Stability against breakup of charges (+2, −1, −1, −1) of masses (∞, 10, 5, 1)

Four point charges move in continuous three-dimensional space, with H = Σ pᵢ²/2mᵢ + Σᵢ<ⱼ qᵢqⱼ/rᵢⱼ and ħ = 1. Particles 1 to 4 have charges +2, −1, −1, −1 and masses ∞, 10, 5, 1. E is the bottom of the spectrum. Labels such as 12 name groups of particles. Is there a bound state, and by how much?

All bounds are rounded outwards (lower ones down, upper ones up). Percentages come from the printed numbers and, except the first trial function's, are rounded down.

By the HVZ theorem the continuum starts at the lowest breakup into two fragments. A trial energy proves binding only against lower bounds on those. A fragment with no attraction counts as 0, and a pair with attraction −g/r and ν = 1/mᵢ + 1/mⱼ has −g²/(2ν). Triples are bounded below by a verified local energy (Barta) or by their pairs. Upper bounds come from Gaussians or from their own breakups. Rounded outwards:
12: g = 2, ν = 0.1, energy −20
13: g = 2, ν = 0.2, energy −10
14: g = 2, ν = 1, energy −2
123: [−23.199840, −23.153566], at least 15% below its pair 12
124: [−20.538240, −20.505864], at least 2.5% below its pair 12
134: [−10.548560, −10.522996], at least 5.2% below its pair 13

The breakups are:
fragments | their charges | energy
123 + 4 | 0, −1 | [−23.199840, −23.153566]
124 + 3 | 0, −1 | [−20.538240, −20.505864]
12 + 34 | +1, −2 | −20
134 + 2 | 0, −1 | [−10.548560, −10.522996]
13 + 24 | +1, −2 | −10
14 + 23 | +1, −2 | −2
234 + 1 | −3, +2 | 0
The lowest is 123 + 4.

A first trial function is exp(−Σ aᵢⱼrᵢⱼ²), with a₁₂ = 110, a₁₃ = 8.7, a₁₄ = 0.0076 and the rest zero. Its kinetic energy is (3/2)Σaν ≈ (3/2)(110 × 0.1 + 8.7 × 0.2 + 0.0076 × 1) ≈ 19.12. Each ⟨1/r⟩ is √(8/(πΩ)), where Ω is the pair's resistance in a network of conductances aᵢⱼ: Ω₁₂ = 0.009091, Ω₁₃ = 0.1149, Ω₁₄ = 131.6, Ω₂₃ = 0.1240, Ω₂₄ = 131.6, Ω₃₄ = 131.7. The potential energy is −2 × 16.74 − 2 × 4.708 − 2 × 0.1391 + 4.532 + 0.1391 + 0.1391 ≈ −38.36. The total, about −19.24, is 17% short of −23.199840.

Sums of such Gaussians, with every aᵢⱼ locally optimized as a random search adds terms, under a growing cap on their widths (and, below 50 terms, for 8% weaker repulsions, as a first search without this stayed above the lowest breakup), give in ball arithmetic the upper bounds U. Margins are relative, and rounded down.
Gaussians | U | margin below −23.199840 | below −23.153566 (no proof) | seconds
1 | −19.2370 | −17.1% | −17.0% | 0.08
3 | −22.2416 | −4.14% | −3.94% | 0.3
8 | −23.0223 | −0.766% | −0.567% | 0.6
20 | −23.135944 | −0.276% | −0.0762% | 1.6
60 | −23.153151 | −0.202% | −0.00180% | 3.6
200 | −23.153604 | −0.200% | 1.64×10⁻⁴% | 14
With one Gaussian, this search's gain over the function above is lost in the rounding.

The best U is 3.8×10⁻⁵ below the fragments' own upper bound, but two upper bounds prove nothing. Binding stays unproved until 123 + 4 can be shown to lie above −23.153604. A separate splitting of H into triples gives E ≥ −23.285, so the binding energy is at most 0.132.

In the last trial state (⟨1/r⟩ is rounded so as to raise the energy, and ⟨r⟩ is uncertified):
pairs | qᵢqⱼ | ⟨1/r⟩ | ⟨r⟩ | ⟨r⟩ of the pair alone
12 | −2 | 19.358 | 0.0785 | 0.0750
13 | −2 | 6.5080 | 0.242 | 0.150
14 | −2 | 0.019755 | 60.8 | 0.750
23 | +1 | 5.4254 | 0.263 | –
24 | +1 | 0.019756 | 60.8 | –
34 | +1 | 0.019756 | 60.8 | –